Whole electrons as constraints: Sn₂⁻ as its bond stretches, (9e, 8o)

The bond length is set to r = 2.67, 5.3, 6.7 and 8.5 Å. At each point H is the Coulomb Hamiltonian of 9 electrons in the 8 active orbitals of a ²Ag CASSCF/def2-SVP (core potential on Sn) solution, with 18 inner orbitals (4 ag, 1 b₁g, 2 b₂g, 2 b₃g, 1 au, 4 b₁u, 2 b₂u, 2 b₃u) kept full. This finite model is defined by its integrals in double precision, and its lower bounds say nothing about the continuum.

The active orbitals are rotated to diagonalize their Löwdin population on one side of the bond, A (Sn1), assigned to A if that exceeds ½, and made natural within each side. At 8.5 Å, A has orbitals 1, 2, 3 and 4 of these (D2h labels; each is a mixture of the two symmetries shown):
1 (ag/b₁u): Sn1 5sσ
2 (b₂g/b₃u): Sn1 5pπ
3 (b₃g/b₂u): Sn1 5pπ
4 (ag/b₁u): Sn1 5pσ
5 (ag/b₁u): Sn2 5sσ
6 (b₂g/b₃u): Sn2 5pπ
7 (b₃g/b₂u): Sn2 5pπ
8 (ag/b₁u): Sn2 5pσ

E(r) is H's lowest doublet eigenvalue, in millihartree (mEh) from −426.786 hartree, and the stretching energy is E(8.5 Å) − E(2.67 Å). Do the density-matrix lower bounds share out fractions of an electron, and what does it buy to forbid that?

Energy bounds are rounded outwards (lower ones down, upper ones up). The gaps and percentages that follow come from the printed numbers.

⟨H⟩ is linear in the one- and two-electron density matrices (the moments), so its minimum under conditions that every state obeys is a lower bound, here certified in interval arithmetic. The minimizing moments are called the optimum. With annihilators a, occupations n = a†a and their total N, ⟨B†B⟩ ≥ 0 for any linear combination B of monomials aa (D), a†a† (Q) or a†a (G). For aaa (T1) or a†aa (T2), the three-electron terms cancel in ⟨B†B + BB†⟩ ≥ 0. T2′ is ⟨B†B + CC†⟩ ≥ 0, where C is of type a†aa and B adds single annihilators to it. The moments are averaged over the doublet (Ψ's below, too), and obey the sum rules ⟨S²⟩ = 3/4 and ⟨X(N − 9)⟩ = 0 for X = 1 or a†a.

A count K, meaning a sum of occupations with integer coefficients, has integer eigenvalues, so ⟨(K − j)(K − j − 1)⟩ ≥ 0 for every whole j. This cut is linear in the moments. It says that if ⟨K⟩ has the fractional part f, then K's variance is at least f(1 − f), where G only asks for 0.

Full CI gives a numerically exact trial state Ψ, and a stretching energy of 90.302 mEh. Each lower bound below is followed by its gap to the trial energy, as a share of that. N_A counts the active electrons on A, and is listed by its mean and variance (rounded and uncertified). A ! marks a variance that no state could have.
r | E ≤ | N_A in Ψ | E ≥ by DQG | its N_A | E ≥ by DQG+T1+T2′ | its N_A
2.67 Å | 0.13 | 4.500, 0.627 | −33.0 (37%) | 4.500, 0.507 | −2.23 (2.6%) | 4.500, 0.602
5.3 Å | 76.967 | 4.500, 0.251 | 47.2 (33%) | 4.500, 0.033 ! | 55.1 (24%) | 4.500, 0.028 !
6.7 Å | 86.858 | 4.500, 0.250 | 47.7 (43%) | 4.500, 0.004 ! | 52.1 (38%) | 4.500, 0.002 !
8.5 Å | 90.432 | 4.500, 0.250 | 44.9 (50%) | 4.500, 0.000 ! | 48.4 (47%) | 4.500, 0.000 !
So at 8.5 Å, DQG and DQG+T1+T2′ share the charge between the sides as no state or mixture of states could.

At 8.5 Å, Ψ has the leading weights |21102111⟩ 0.494, |21112110⟩ 0.494, |01122111⟩ 0.0054, |21110112⟩ 0.0054 (digits are occupations), and the mean occupations 1.99, 1.00, 1.00, 0.51, 1.99, 1.00, 1.00, 0.51. The DQG optimum has 1.98, 0.95, 0.95, 0.63, 1.98, 0.95, 0.95, 0.63. Another doublet lies within 1 mEh of Ψ, so a difference in occupations need not be an error. A search over coefficients 0 and ±1 now adds, at first one at a time, cuts that are violated by over 0.001 (n with no arrow counts both spins). Each line describes the optimum under the cuts above it, only the first few are shown, and a sum marked ≈ was taken before rounding. From DQG, each line's cut is the best of up to six tried, except an opening one for N_A.

From DQG, where E ≥ 44.9:
K = N_A = n₁ + n₂ + n₃ + n₄ has the mean 1.978 + 0.945 + 0.945 + 0.631 ≈ 4.500 and, from its terms' variances and covariances, the variance 0.044 + 0.052 + 0.052 + 0.239 + 2(−0.007 − 0.007 − 0.030 + 0.051 − 0.100 − 0.100) ≈ 0.000, below 0.500×0.500 = 0.250 (in Ψ, 4.500 and 0.250). Imposing ⟨(K − 4)(K − 5)⟩ ≥ 0 gives E ≥ 87.08, with 93% of the gap closed.
K = n₂ + n₇ − n₄ − n₈ has the mean 0.871 and the variance 0.029, below 0.871×0.129 = 0.112 (in Ψ, 0.978 and 0.043). Imposing ⟨K(K − 1)⟩ ≥ 0 gains next to nothing.

From DQG+T1+T2′, where E ≥ 48.4:
K = N_A = n₁ + n₂ + n₃ + n₄ has the mean 4.500 and the variance 0.000, below 0.500×0.500 = 0.250 (in Ψ, 4.500 and 0.250). Imposing ⟨(K − 4)(K − 5)⟩ ≥ 0 gives E ≥ 90.407, with 99.9% of the gap closed.

At 5.3 Å, the orbitals are 1 [Sn1 5sσ, ag/b₁u], 2 [Sn1 5pπ, b₂g/b₃u], 3 [Sn1 5pπ, b₃g/b₂u], 4 [Sn1 5pσ, ag/b₁u], 5 [Sn2 5sσ, ag/b₁u], 6 [Sn2 5pπ, b₂g/b₃u], 7 [Sn2 5pπ, b₃g/b₂u] and 8 [Sn2 5pσ, ag/b₁u], with the first 4 on A. Ψ has the leading weights |21102111⟩ 0.489, |21112110⟩ 0.489, |01122111⟩ 0.0054, |21110112⟩ 0.0054, and the mean occupations 1.99, 1.00, 1.00, 0.51, 1.99, 1.00, 1.00, 0.51. The DQG optimum has 1.97, 0.95, 0.95, 0.62, 1.97, 0.95, 0.95, 0.62.

From DQG, where E ≥ 47.2:
K = N_A = n₁ + n₂ + n₃ + n₄ has the mean 1.972 + 0.953 + 0.953 + 0.622 ≈ 4.500 and, from its terms' variances and covariances, the variance 0.055 + 0.047 + 0.047 + 0.246 + 2(−0.010 − 0.010 − 0.037 + 0.042 − 0.083 − 0.083) ≈ 0.033, below 0.500×0.500 = 0.250 (in Ψ, 4.500 and 0.251). Imposing ⟨(K − 4)(K − 5)⟩ ≥ 0 gives E ≥ 68.47, with 71% of the gap closed.
K = n₁ + n₄ + n₈ has the mean 3.310 and the variance 0.023, below 0.310×0.690 = 0.214 (in Ψ, 3.014 and 0.025). Imposing ⟨(K − 3)(K − 4)⟩ ≥ 0 gives E ≥ 68.83, with 73% of the gap closed so far.

From DQG+T1+T2′, where E ≥ 55.1:
K = N_A = n₁ + n₂ + n₃ + n₄ has the mean 4.500 and the variance 0.028, below 0.500×0.500 = 0.250 (in Ψ, 4.500 and 0.251). Imposing ⟨(K − 4)(K − 5)⟩ ≥ 0 gives E ≥ 75.892, with 95% of the gap closed.
K = n₂ + n₃ + n₆ + n₇ − n₁↑ − n₄ − n₅↑ − n₈ has the mean 0.845 and the variance 0.036, below 0.845×0.155 = 0.131 (in Ψ, 0.987 and 0.015). Imposing ⟨K(K − 1)⟩ ≥ 0 gains next to nothing.

The lower bounds after up to 113 such cuts each (at most 12 a round), with the share of each gap that the cut for N_A alone closes, and that all of them close (– if the search found none violated by over 0.001 at the start, or there was no gap):
r | DQG and cuts | N_A alone | all cuts | DQG+T1+T2′ and cuts | N_A alone | all cuts
2.67 Å | −31.1 (35%) | – | 5.7% | −2.23 (2.6%) | – | –
5.3 Å | 69.29 (8.5%) | 71% (E ≥ 68.47) | 74% | 75.980 (1.1%) | 95% (E ≥ 75.892) | 95%
6.7 Å | 83.86 (3.3%) | 88% (E ≥ 82.34) | 92% | 86.734 (0.14%) | 99.6% (E ≥ 86.734) | 99.6%
8.5 Å | 88.842 (1.8%) | 93% (E ≥ 87.08) | 97% | 90.407 (0.028%) | 99.9% (E ≥ 90.407) | 99.9%

At 8.5 Å, DQG with cuts (18 s, the whole search included) is tighter than DQG+T1+T2′ without (2.6 s). In this orbital space the stretching energy is at least 44.9 − 0.13 = 44.77 mEh by DQG, and at least 90.407 − 0.13 = 90.277 by DQG+T1+T2′ and cuts.